Two-dimensional NH⁷⁺ at a bond length of 0.04: finding a lower bound with a short, complete proof

An electron moves in the xz plane around two fixed nuclei on the z axis: A, of charge 7, at z = −0.02, and B, of charge 1, at z = 0.02. Its distances are a from A and b from B. E is the ground-state energy. In atomic units, without the constant Coulomb energy between A and B,
  H = −∇²/2 + V, with V = −7/a − 1/b.
A large variational calculation gives E ≈ −119.320 (computed), and the continuum starts at 0. The task is to prove a lower bound without a basis set.

Use the elliptic coordinates λ = 25(a + b) and μ = 25(a − b), and let p = λ² − μ², so that λ ≥ 1, −1 ≤ μ ≤ 1 and V = 300μ/p − 400λ/p. The lowest state is unique and has no nodes, so it is a function of λ and μ. With Δ = ∇²,
  |∇λ|² = 2500(λ² − 1)/p, |∇μ|² = 2500(1 − μ²)/p, ∇λ·∇μ = 0, Δλ = 2500λ/p, Δμ = −2500μ/p.

The local energy of φ = exp(−S) is
  W = Hφ/φ = V + ΔS/2 − |∇S|²/2.
For any state ψ of this form, integration by parts gives ⟨ψ|H − W|ψ⟩ = ∫|∇ψ − ψ∇φ/φ|²/2 ≥ 0, so E ≥ inf W (Barta's inequality). Here S must be finite inside the region. It may have cusps, but no kink across a line, which would add a delta function to W. To be checked by hand, the proof must be short, so allow at most 20 terms in the numerator of W minus a constant, as one fraction in λ and μ. Limits are for ε → 0⁺. Proved bounds are rounded outwards.

A beam search adds simple terms to S one at a time, within that limit, with constants sized from the variational calculation. At each step it keeps up to three forms of S, judged by their gap to the computed E and the length of the numerator, and in all it tries about 120. The steps below retrace the start of the winning form, and show in hindsight that all but the last fall short of the final bound. Each new term is compared with others that are picked afterwards, from those that do clearly worse, or from the best few of those that are too long for the search.

Start with S = αλ + βμ, for which
  W = −1250α²(λ² − 1)/p − 1250β²(1 − μ²)/p + 50(25α − 8)λ/p + 50(6 − 25β)μ/p.
A search over simple configurations finds a few that bound inf W from above.
  At λ = 1, μ = ε − 1 (at A), εW tends to C₁ = 625α + 625β − 350, which must not be negative.
  At λ = 1, μ = 1 − ε (at B), εW tends to C₂ = 625α − 625β − 50, which must not be negative.
  At λ = 3, μ = 1 (on the axis, 0.040 from B), W is W₁ = −1250α² + 1875α/4 − 625β/4 − 225/2.
So inf W ≤ W₁ + 9C₁/20 + C₂/5 = −1250α² + 875α − 280 = −1015/8 − 25(20α − 7)²/8. Whatever the coefficients, that is at most −126.8.

Some candidates for a term γf, with all the coefficients optimized (computed):
  f | terms in the numerator | best γ | inf W
  μ²/(10 + λ) | 24 | −0.11 | −121.7
  μ² | 7 | −0.0091 | −121.5
  λμ² | 11 | −0.0052 | −125.8
  1/(3 + μ) | 17 | −0.16 | −123.7
  ln(10 + λ² − μ²) | 22 | 0.080 | −126.8
  ln(1 + μ²) | 13 | −0.013 | −122.9
The winning form has f = μ², for which Δf = 5000(1 − 2μ²)/p, so that S = αλ + βμ + γμ² and
  W = 2500γ(1 − μ²)/p − 1250α²(λ² − 1)/p + 50(25α − 8)λ/p + 50(6 − 25β)μ/p − 2500γμ²/p − 1250(1 − μ²)(β + 2γμ)²/p.
A search over simple configurations finds a few that bound inf W from above.
  At λ = 2, μ = 1 (on the axis, 0.020 from B), W is W₁ = −1250α² + 2500α/3 − 1250β/3 − 2500γ/3 − 500/3.
  At λ = 2, μ = −2/3 (0.027 from A), W is W₂ = −16875α²/16 − 3125β²/16 + 3125βγ/6 − 3125γ²/9 + 5625α/8 + 1875β/8 + 625γ/8 − 1125/4.
  At λ = 3, μ = 0 (in the midplane), W is W₃ = −10000α²/9 − 1250β²/9 + 1250α/3 + 2500γ/9 − 400/3.
So inf W ≤ W₁/5 + 13W₂/20 + 3W₃/20 = −211625α²/192 − 28375β²/192 + 8125βγ/24 − 8125γ²/36 + 65875α/96 + 6625β/96 − 2375γ/32 − 11335/48, which is concave. Whatever the coefficients, that is at most −121.1.

Some candidates for a term δf, with all the coefficients optimized (computed):
  f | terms in the numerator | best δ | inf W
  λ² | 9 | no gain (meaning under about 1% of what is left to gain)
  λμ | 11 | no gain
  μ²/(1 + μ²) | 23 | −0.0018 | −121.35
  ln(λ) | 9 | −0.0048 | −120.47
  μ³ | 9 | −0.00097 | −120.92
Another candidate within the limit, ln(2 + λ), does better at this step. But the winning form has f = ln(λ), for which Δf = 2500/(λ²p), so that S = αλ + βμ + γμ² + δ ln(λ).
The winning form has one more term, μ³, which raises inf W to about −119.75 (computed). But no short proof is found beyond this step, so stop here.
This step's optimum has α ≈ 0.308, β ≈ 0.241, γ ≈ −0.00893 and δ ≈ −0.00483. To leave room to round the coefficients, aim for E ≥ −120.6. No short proof of that is found, so settle for E ≥ −121.

Round the coefficients to fractions one at a time, optimizing the rest again. Repeat with larger denominators, and keep the shortest proof found. With S = 0.309λ + 0.241μ − 0.009μ² − 0.005 ln(λ),
  p(V + 121) = 121λ² − 400λ + 300μ − 121μ²
  pΔS/2 = 386.25λ − 6.25/λ² − 22.5 − 301.25μ + 45μ²
  p|∇S|²/2 = 1250(0.309 − 0.005/λ)²(λ² − 1) + 1250(1 − μ²)(0.241 − 0.018μ)²
The variables separate, as p(W + 121) = F + G with
  F = −6.21875/λ² − 3.8625/λ + 119.32 − 9.8875λ + 1.64875λ²
  G = −95.10125 + 9.595μ − 3.80375μ² − 10.845μ³ + 0.405μ⁴
Numerically, F is lowest near λ = 1.00, at 101.0, and G near μ = −0.66, at −99.9. As p > 0, it is enough to prove F ≥ 100.4 and G ≥ −100.4.
Clearing the denominators of F,
  N = 800λ²(F − 100.4) = −4975 − 3090λ + 15136λ² − 7910λ³ + 1319λ⁴
Put λ = 1 + w, with w ≥ 0. Then
  N = 480 + 8728w − 680w² − 2634w³ + 1319w⁴
Rounding each coefficient down gives N ≥ 20Q, where
  Q = 24 + 435w − 34w² − 135w³ + 65w⁴
    Its terms come closest to cancelling near w = 2.3, so try simple squares, including some that are small there, and choose among them by linear programming:
    = 20w(2 − w)²(5 + 3w) + 24 + 35w + 126w² + 5w³ + 5w⁴
Clearing the denominators of G,
  M = 800(100.4 + G) = 4239 + 7676μ − 3043μ² − 8676μ³ + 324μ⁴
Put μ = 2v − 1, with 0 ≤ v ≤ 1. Then
  M = 2520 − 27124v + 99716v² − 79776v³ + 5184v⁴
Rounding each coefficient down gives M ≥ 20R, where
  R = 126 − 1360v + 4985v² − 3990v³ + 259v⁴ = 125(1 − 5v)²(1 − v) + 355v²(1 − v) + 255v²(1 − v)² + 1 + 15v + 4v⁴
In the final forms, every term is a product of squares and of factors that are nonnegative in the allowed ranges, so W ≥ −121 everywhere, and E ≥ −121.